The valence s population of Be in BeB from energy bounds alone

BeB has a bond of 1.96 Å, with z pointing from Be to B. Ĥ is the Coulomb Hamiltonian of 5 electrons (4 more are frozen) in 8 orbitals: 3σ² 4σ² 1π¹ of Hartree–Fock (ROHF) in cc-pVTZ, and the 5 virtual combinations closest to the ANO-RCC-MB space. Its rounded integrals define a finite-basis problem, not the continuum one. Energies are in mEh, with totals counted from E(ROHF) = −39.094 Eh. The spin-averaged Fock levels are 3σ −557 (67% on B), 4σ −285 (51% on Be), 1π −103/31, 5σ 16 (60% on Be), 2π 150/185 and 6σ 429 (55% on Be). Percentages are uncertified weights of orbitals on atoms and, below, of vectors in excitations i → a of the ROHF determinant (only the largest are listed).

ψ is the lowest of 252 ²B₁ states (in C₂v), and A is the valence s population of Be, the number of electrons in that atomic orbital. Operators are projected on these states. Atomic orbitals are the valence ANO-RCC-MB functions, projected on the active orbitals and Löwdin-orthogonalized. Enclose ⟨A⟩ in ψ from the concavity of the lowest energy of Ĥ + λA, using a sharp floor under the second level and these trial states, found anew at each λ in fixed orbitals: configuration interaction truncated by excitation rank. Bounds are rounded outwards. Widths are taken from the printed bounds; other table entries, intermediate steps and diagnostics use unrounded values.

As exceptions, the worked example's bounds on ⟨A⟩, its δ and each λ* come from the printed numbers. The Ritz bound U is rounded up, and Temple's L down.

Shell by shell, ROHF gives 2×0.2267 (3σ) + 2×0.4616 (4σ) ≈ 1.377. A's spectrum lies between A₋ = 0 and A₊ = 2. With ψ as a trial state, the lowest ²B₁ level of Ĥ + λ(A − 1.38) obeys E₀(λ) ≤ E₀(0) + λ(⟨A⟩ − 1.38). So ⟨A⟩ is enclosed by a Ritz bound U ≥ E₀(0) and Temple's L = E − σ²/(β − E) ≤ E₀(±λ), where E and σ are a trial state's mean energy and spread. β is the second level (at λ = 0, 80% 4σ → 5σ) rounded down, and is proved by an untimed Cholesky factorization after lifting the lowest state. λ is in mEh.

CISDTQ (233 functions) has U = −94.45. At λ = 50, L = −106.464 − 11.764²/(−49 + 106.464) ≈ −108.88, so ⟨A⟩ ≥ 1.38 + (−108.88 + 94.45)/50 ≈ 1.09. At λ = −50, L = −88.520 − 11.445²/(−4 + 88.520) ≈ −90.07, so ⟨A⟩ ≤ 1.38 + (−94.45 + 90.07)/50 ≈ 1.30.
λ | E | σ | β | L | ⟨A⟩
−200 | −105.64 | 10.2 | 32 | −106.41 | ≤ 1.44
−100 | −88.78 | 11.0 | 13 | −89.98 | ≤ 1.34
−50 | −88.52 | 11.4 | −4 | −90.07 | ≤ 1.30
−20 | −91.33 | 11.6 | −16 | −93.13 | ≤ 1.32
0 | −94.45 | 11.7 | −25 | −96.42 | –
20 | −98.55 | 11.7 | −34 | −100.69 | ≥ 1.06
50 | −106.46 | 11.8 | −49 | −108.88 | ≥ 1.09
100 | −124.12 | 11.9 | −77 | −127.11 | ≥ 1.05
200 | −177.36 | 18.2 | −156 | −192.95 | ≥ 0.88

Summed over excited states, the uncertified curvature −E₀″(0) is χ = 2×0.166²/128 (41% 1π → 2π) + 2×0.240²/198 (40% 4σ² → 5σ²) + 2×0.181²/226 (39% 4σ → 5σ) + 2×0.149²/429 (39% 3σ 4σ → 5σ²) + … ≈ 0.00244. If the uncertainty δ = U − L(0) = 1.97 and χ stayed constant, ±λ would give a width of 2δ/λ + χλ, which is least, 0.20, at λ* = √(3.94/0.00244) ≈ 40. Of the actual 0.21, rounding aside, about 61% comes from curvature, 38% from the errors of L and the rest from the error of U.

For each trial space, trying round λ in a range set by λ*, the excitation gap and A's spread, and with the width in units of 0.178, the distance from ROHF's 1.377 to the uncertified true 1.199:
trial | dimension | ms each | δ | λ* | best λ tried | lower | upper | width
ROHF | 1 | <0.1 | no bound, as E > β | – | – | – | – | –
CIS | 10 | 0.1 | no bound, as E > β | – | – | – | – | –
CISD | 60 | 0.2 | 120 | 310 | 100, −200 | A₋ | 1.8 | 10
CISDT | 154 | 0.7 | 69 | 240 | 100, −200 | A₋ | 1.6 | 9.0
CISDTQ | 233 | 1 | 2.0 | 40 | ±50 | 1.09 | 1.30 | 1.2

The ROHF value, 1.377, is first excluded by CISDTQ, and that proves that correlation in this space lowers ⟨A⟩ by 0.07 to 0.29. Of the uncertified shift, −0.178, changes of occupation (chiefly 3σ −0.071, 4σ −0.328, 1π +0.032, 5σ +0.264 and 2π +0.082) supply −0.126. The other −0.052 is off-diagonal, A_pq times the density matrix, with its largest terms from 4σ–6σ (2×0.279×(−0.0682) ≈ −0.038), 3σ–5σ (2×0.180×(−0.0881) ≈ −0.032) and 3σ–4σ (2×0.324×0.0191 ≈ 0.012).

Varying Be–B, with new orbitals but λ kept near its best value above, CISDTQ gives:
Be–B | ROHF value | β − U | δ | λ | lower | upper
1.70 Å | 1.1 | 64 | 3.1 | ±50 | 0.91 | 1.14
1.96 Å | 1.38 | 69 | 2.0 | ±50 | 1.09 | 1.30
2.30 Å | 1.66 | 77 | 0.89 | ±20 | 1.33 | 1.49
2.60 Å | 1.8 | 81 | 0.29 | ±20 | 1.546 | 1.634
3.10 Å | 1.93 | 92 | 0.024 | ±20 | 1.719 | 1.763